Resonant atoms and molecules on the square tube at filling 1

Each site of the infinite square tube (four legs, joined by a ring of rungs at every step) holds any number of atoms a and molecules b, with n = n_a + 2n_b. A site has 2 leg bonds and 2 rung bonds.
H = −Σ_leg K_ij − Σ_rung K_ij + Σ u_i, with K_ij = a_i†a_j + ½b_i†b_j + h.c. and u = 15n(n − 1) + 30n_b − (15/4)(b†a² + h.c.).
Bound e, the lowest energy per site at mean density ⟨n⟩ = 1.

Bounds and percentage ranges are rounded outwards (lower ends down, upper ends up), and the tail's coefficients down. Gaps and other percentages come from the printed numbers.

Anderson's bound writes H as a sum of overlapping cluster Hamiltonians h, each at least its lowest level. A chemical potential handles the density: replacing u by v = u − 2n shifts e by −2. Each h conserves N = Σ n, so small N can be diagonalized (levels at or near the minimum are rounded down, to certified floors). For the tail of large N, h is bounded by a sum of one-site floors, since ±K_ij ≤ n_i + n_j, and b†a² + h.c. ≤ 4n_b + ¼n_a(n_a − 1) gives u ≥ −(225/16)n + (225/16)n².
A leg bond has h = −K₁₂ + ¼(v₁ + v₂). On |b, 0⟩, |a, a⟩, |a², 0⟩ (symmetrized) it is [27/2, 0, −(15/16)√2; 0, −1, −2; −(15/16)√2, −2, 13/2]. For N = 0…2 the lowest levels are 0, −1.5, −1.507. For whole n the floor is 3.5156n² − 5.0157n ≥ 5n − 6.5001 on each end, so h ≥ 5N − 13.0002, which is at least 1.9998 from N = 3 on.
A rung bond has the same h as a leg bond.
So e ≥ 2 − 1.507 − 1.507 ≥ −1.014.

For the star of bonds around a site, let h be 0.8u − 10.3n at the centre, plus the mean of 0.1u − 0.24n − K over its 2 leg neighbours, plus the mean of 0.1u − 0.24n − K over its 2 rung neighbours. For N = 0…9 the lowest levels are 0, −10.397, −10.751, −11.004, −11.147, −11.158, −10.216, −9.076, −7.743, −6.181. For whole n the floor is 11.25n² − 23.55n ≥ 2n − 14.3 on the centre, 0.70312n² − 1.3232n ≥ 2n − 3.83392 on each of 2 tips and 0.70312n² − 1.3232n ≥ 2n − 3.83392 on each of 2 tips, so h ≥ 2N − 29.636, which is at least −9.636 from N = 10 on. The stars add up to H with u replaced by u − 10.78n, so e ≥ 10.78 − 11.158 ≥ −0.378.

Trial states bound e from above. The best Gutzwiller product of one-site states that was found has n = 1. On-site energy 0 and hopping 0 give e ≤ 0.000. Products of clusters of 2 sites, holding 1/2 of the rung bonds, give −0.067. A pair gas starts from n = 1 everywhere, each site in its lowest state, with energy 0. Exciting a bond to the normalized first-order correction to its two sites costs Δ = 29.30, with matrix element τ = 1.992 on leg and rung bonds. Let ψ be the square root of a distribution that excites disjoint bonds with weight y² each, y = 0.066. As ψ ≥ 0 and no off-diagonal element of H is positive, other hops can be dropped, and a bond that is excited with probability w adds at most w(Δ − 2τ/y). The monomer–dimer recursion gives w ≥ 0.004227. With 1 and 1 bonds per site that adds at most −0.262, so e ≤ −0.262. Matrix-product states of bond dimension 2, 4, 8 and 12 give −0.087, −0.195, −0.250 and −0.273.

In the table, a cluster's bonds first have equal weights within a class, each with its share of its ends. Then each u, n and bond gets its own weight. The chemical potential is optimized for every entry. Sectors up to the listed N are certified one by one, on symmetric states, which hold the lowest level by Perron–Frobenius. Gaps from the reweighted bounds to −0.273 are relative to T = 0.559, the size of the hopping energy in the matrix-product state.
clusters | sites | N ≤ | states in the largest sector | e ≥ (equal) | e ≥ (reweighted) | gap | seconds
bonds | 2, 2 | 18 | 195 | −1.014 | −1.014 | 133% | 0.5
pairs of adjacent bonds of one class | 3, 3 | 6 | 66 | −0.718 | −0.638 | 65% | 0.2
4-rings | 4, 4 | 8 | 282 | −0.635 | −0.563 | 52% | 0.4
stars | 5 | 9 | 1876 | −0.460 | −0.378 | 19% | 0.6
two 4-rings on one bond | 6, 6, 6 | 11 | 27846 | −0.477 | −0.411 | 25% | 13

Once averaged over the lattice's symmetries, a state has the same ⟨n⟩, ⟨u⟩ and ⟨K⟩ throughout each class, and reweighting exploits that. The optimum of the equally weighted stars has these uncertified averages:
part | averages | its best share of the class's u or K
α: 1 site of degree 4 | ⟨n⟩ = 1.00, ⟨u⟩ = 0.74 | 0.80
β: 2 sites of degree 1 | ⟨n⟩ = 1.00, ⟨u⟩ = 0.28 | 0.10
γ: 2 sites of degree 1 | ⟨n⟩ = 1.00, ⟨u⟩ = 0.28 | 0.10
2 leg bonds α–β | ⟨K⟩ = 0.48 | 1.00
2 rung bonds α–γ | ⟨K⟩ = 0.48 | 1.00
After reweighting, ⟨u⟩ = 0.50 on sites, ⟨K⟩ = 0.44 on leg bonds and ⟨K⟩ = 0.44 on rung bonds. Leaving the weights of n or of u unoptimized gives −0.419 or −0.460. With all weights free, also making equivalent sites agree on every P(n) up to n = 4 adds nothing visible. At the reweighted optimum (−0.378) the 5-site cluster has N = 5, and P(n) ≈ 0.017, 0.966, 0.017, <0.001, … on a site of degree 4, against 0.010, 0.980, 0.010, <0.001, … in the matrix-product state. Thus −0.378 ≤ e ≤ −0.273, and the Gutzwiller bound is too high by 48% to 68% of T.

With the hopping scaled by s, using reweighted stars:
s | e ≥ | Gutzwiller e ≤
1/4 | −0.019 | 0.000
1/2 | −0.080 | 0.000
3/4 | −0.196 | 0.000
5/4 | −0.640 | 0.000
3/2 | −0.989 | −0.125
2 | −1.950 | −0.915
As e is concave in s, the true hopping energy at s = 1 is at least (−0.989 + 0.273)/0.5 = −1.432 and at most (−0.273 + 0.08)/0.5 = −0.386.